Be³⁺ at 0.5 bohr from a hard wall, in an electric field of 10: bounding the mean radius from both sides by a moment bootstrap

An electron moves at distance r from a nucleus of charge 4 fixed at the origin. An electric field of 10 is parallel to z. A hard wall confines it to z ≥ −0.5. E is the ground-state energy. In atomic units
  H = −∇²/2 + V, with V = 10z − 4/r.
Take it as known from a trial state that E ≤ −7.0605. The trial state's other means are not bounds, however. The task is to bound the mean radius in the exact state, without a basis set.

The configurations are |z| ≤ r with z ≥ −0.5. The lowest state is unique and has no nodes, so it is a function of r and z. With Δ = ∇²,
  |∇r|² = 1, |∇z|² = 1, ∇r·∇z = z/r, Δr = 2/r, Δz = 0.
The quantity to bound is the mean of O = r. In the trial state, which comes from a large variational calculation, this mean is about 0.325 (computed).

Let ψ be the lowest state, ⟨X⟩ the mean of X with weight |ψ|², and g = ∇ ln ψ. For any function f, ⟨f(H − E)⟩ = 0, which after integrating by parts reads
  ⟨f|g|²/2 + f(V − E) − Δf/4⟩ = 0.
For any vector field Y, integrating by parts gives
  ⟨Y·g + div Y/2⟩ = 0,
where div(h∇v) = ∇h·∇v + hΔv. Here Y and ∇f must stay bounded near the charges, have no jumps, and grow at most like a power, so that no boundary term is left. The bootstrap keeps a few of these identities, forgets that they come from a wave function, and allows any probability distribution of the configuration and of g that satisfies them. The bound is the most extreme mean of any allowed distribution. An identity that this distribution already satisfies can't improve it alone. One that it violates may not either, if other distributions tie with it. To prove a bound, add the identities with multipliers, so that f and Y become sums. Completing the square in g gives
  ⟨f(V − E) − Δf/4 + div Y/2 − |Y|²/(2f)⟩ ≤ 0, provided that f ≥ 0.
As f ≥ 0, this stays true with E raised to −7.0605. Call the function in these brackets U. Then if O + U ≥ C everywhere, ⟨O⟩ ≥ C, and if O − U ≤ C everywhere, ⟨O⟩ ≤ C. “Proved” means that this was verified rigorously for all configurations by Bernstein subdivision. Proved bounds are rounded outwards. Limits are for ε → 0⁺, and a vanishing probability can still add to a mean that is large there. The distributions are rounded, so they meet even the kept identities only to within about 3% of their terms.

Each round scans a list of 26 simple identities for single additions, taking each f with its matching Y. It also looks for groups, by adding all the identities up to some degree and, if they gain, dropping the least useful in turn. It sets aside additions that gain too little, are numerically doubtful, or would bring more than 6 new identities or 14 in all. Of the rest it keeps the one with the largest estimate of ln(old gap/new gap)/(n + 1), even if another has a better bound. Here n is the number of identities added, and the gap is to the trial state's mean of O. Any other additions shown are picked afterwards, and only if their bounds are worse and don't nearly tie. The tests on the distributions also come afterwards, and play no part in the choice.

First the lower bound. Start with (1) and (2):
  (1) f = 1: ⟨|g|²⟩/2 + 10⟨z⟩ − 4⟨1/r⟩ − E = 0.
  (2) Y = ∇r: ⟨∇r·g⟩ + ⟨1/r⟩ = 0.
With f = 0.01 and Y = 0.06∇r, ⟨O⟩ ≥ 0.158 is proved.
The allowed distribution with the smallest ⟨O⟩ is about this one (computed), which no wave function has:
  probability 1 at r = 0.16, z = −0.16 (along −z), with g = −6∇r

Round 1. Some of the candidate identities, tested on this distribution with E = −7.0605:
  (3) f = z: ⟨z|g|²⟩/2 + 10⟨z²⟩ − 4⟨z/r⟩ − E⟨z⟩ = 0.
    Here the left side is −2.88 + 0.26 + 4.00 − 1.13 ≈ 0.25.
  (4) Y = z∇r: ⟨z∇r·g⟩ + 3⟨z/r⟩/2 = 0.
    Here the left side is 0.96 − 1.50 ≈ −0.54.
  (5) f = r: ⟨r|g|²⟩/2 − ⟨1/r⟩/2 − 4 + 10⟨rz⟩ − E⟨r⟩ = 0.
    Here the left side is 2.88 − 3.13 − 4.00 − 0.26 + 1.13 ≈ −3.38.
  (6) Y = r∇r: ⟨r∇r·g⟩ + 3/2 = 0.
    Here the left side is −0.96 + 1.50 ≈ 0.54.
  (7) Y = ∇z: ⟨∇z·g⟩ = 0.
    Here the left side is 6.00.
Adding identities to those kept so far would give (computed):
  (3) and (4): ⟨O⟩ ≥ 0.174
  (5), (6) and (7): ⟨O⟩ ≥ 0.223
  (7): ⟨O⟩ ≥ 0.183
Keep (5), (6) and (7). Leaving one of them out would give, for example (computed):
  (5) and (6) alone: ⟨O⟩ ≥ 0.201
  (5) and (7) alone: ⟨O⟩ ≥ 0.183
With f = 0.019 + 0.0111r and Y = (0.09 + 0.15r)∇r + 0.006∇z, ⟨O⟩ ≥ 0.219 is proved.

Round 2. Some of the candidate identities:
  (8) f = r²: ⟨r²|g|²⟩/2 − 3/2 − 4⟨r⟩ + 10⟨r²z⟩ − E⟨r²⟩ = 0.
  (9) Y = r²∇r: ⟨r²∇r·g⟩ + 2⟨r⟩ = 0.
Adding identities to those kept so far would give (computed):
  (8) and (9): ⟨O⟩ ≥ 0.275
  (3) and (4): ⟨O⟩ ≥ 0.230
Keep (8) and (9). With f = 0.0458 − 0.08r + 0.04r² and Y = (0.144 − 0.04r − 0.07r²)∇r + 0.015∇z, ⟨O⟩ ≥ 0.273 is proved.

Round 3. Some of the candidate identities:
  (10) Y = rz∇r: ⟨rz∇r·g⟩ + 2⟨z⟩ = 0.
  (11) Y = r²z∇r: ⟨r²z∇r·g⟩ + 5⟨rz⟩/2 = 0.
  (12) f = r³: ⟨r³|g|²⟩/2 − 3⟨r⟩ − 4⟨r²⟩ + 10⟨r³z⟩ − E⟨r³⟩ = 0.
  (13) f = rz: ⟨rz|g|²⟩/2 − ⟨z/r⟩ − 4⟨z⟩ + 10⟨rz²⟩ − E⟨rz⟩ = 0.
  (14) Y = z∇z: ⟨z∇z·g⟩ + 1/2 = 0.
Adding identities to those kept so far would give (computed):
  (4), (10), (11) and (12): ⟨O⟩ ≥ 0.288
  (10) and (13): ⟨O⟩ ≥ 0.282
  (4): ⟨O⟩ ≥ 0.277
  (14): ⟨O⟩ ≥ 0.277
  (3) and (4): ⟨O⟩ ≥ 0.280
Keep (4), (10), (11) and (12). Leaving one of them out would give, for example (computed):
  (4), (11) and (12) alone: ⟨O⟩ ≥ 0.281
  (4), (10) and (12) alone: ⟨O⟩ ≥ 0.285
With f = 0.0552 − 0.078r − 0.016r² + 0.04r³ and Y = (0.183 − 0.1r + 0.04z − 0.09r² − 0.2rz + 0.15r²z)∇r + 0.017∇z, ⟨O⟩ ≥ 0.287 is proved.
One more round was tried, but did not end in a better proved bound.

Now the upper bound. Start with (1) and (2).
No bound is found with these alone, so the search first adds (5).
With f = 0.0000004 + 0.49r and Y = 0.5∇r, ⟨O⟩ ≤ 1.97 is proved.

Round 1. Some of the candidate identities:
  (15) Y = r∇z: ⟨r∇z·g⟩ + ⟨z/r⟩/2 = 0.
  (16) Y = rz∇z: ⟨rz∇z·g⟩ + ⟨r⟩/2 + ⟨z²/r⟩/2 = 0.
Adding identities to those kept so far would give (computed):
  (7): no gain (meaning under about 1% of what is left to gain)
  (8) and (9): ⟨O⟩ ≤ 1.75
  (3), (4), (8), (13), (15) and (16): ⟨O⟩ ≤ 0.65
  (3) and (4): ⟨O⟩ ≤ 1.90
Keep (3), (4), (8), (13), (15) and (16). Leaving one of them out would give, for example (computed):
  (3), (4), (13), (15) and (16) alone: ⟨O⟩ ≤ 0.74
  (3), (4), (8), (13) and (15) alone: ⟨O⟩ ≤ 1.87
With f = 0.064 + 0.14r + 0.19z + 0.03r² + 0.13rz and Y = (0.37 + 0.6z)∇r + (0.7r + 1.44rz)∇z, ⟨O⟩ ≤ 0.66 is proved.
One more round was tried, but did not end in a better proved bound.

Together, 0.287 ≤ ⟨O⟩ ≤ 0.66.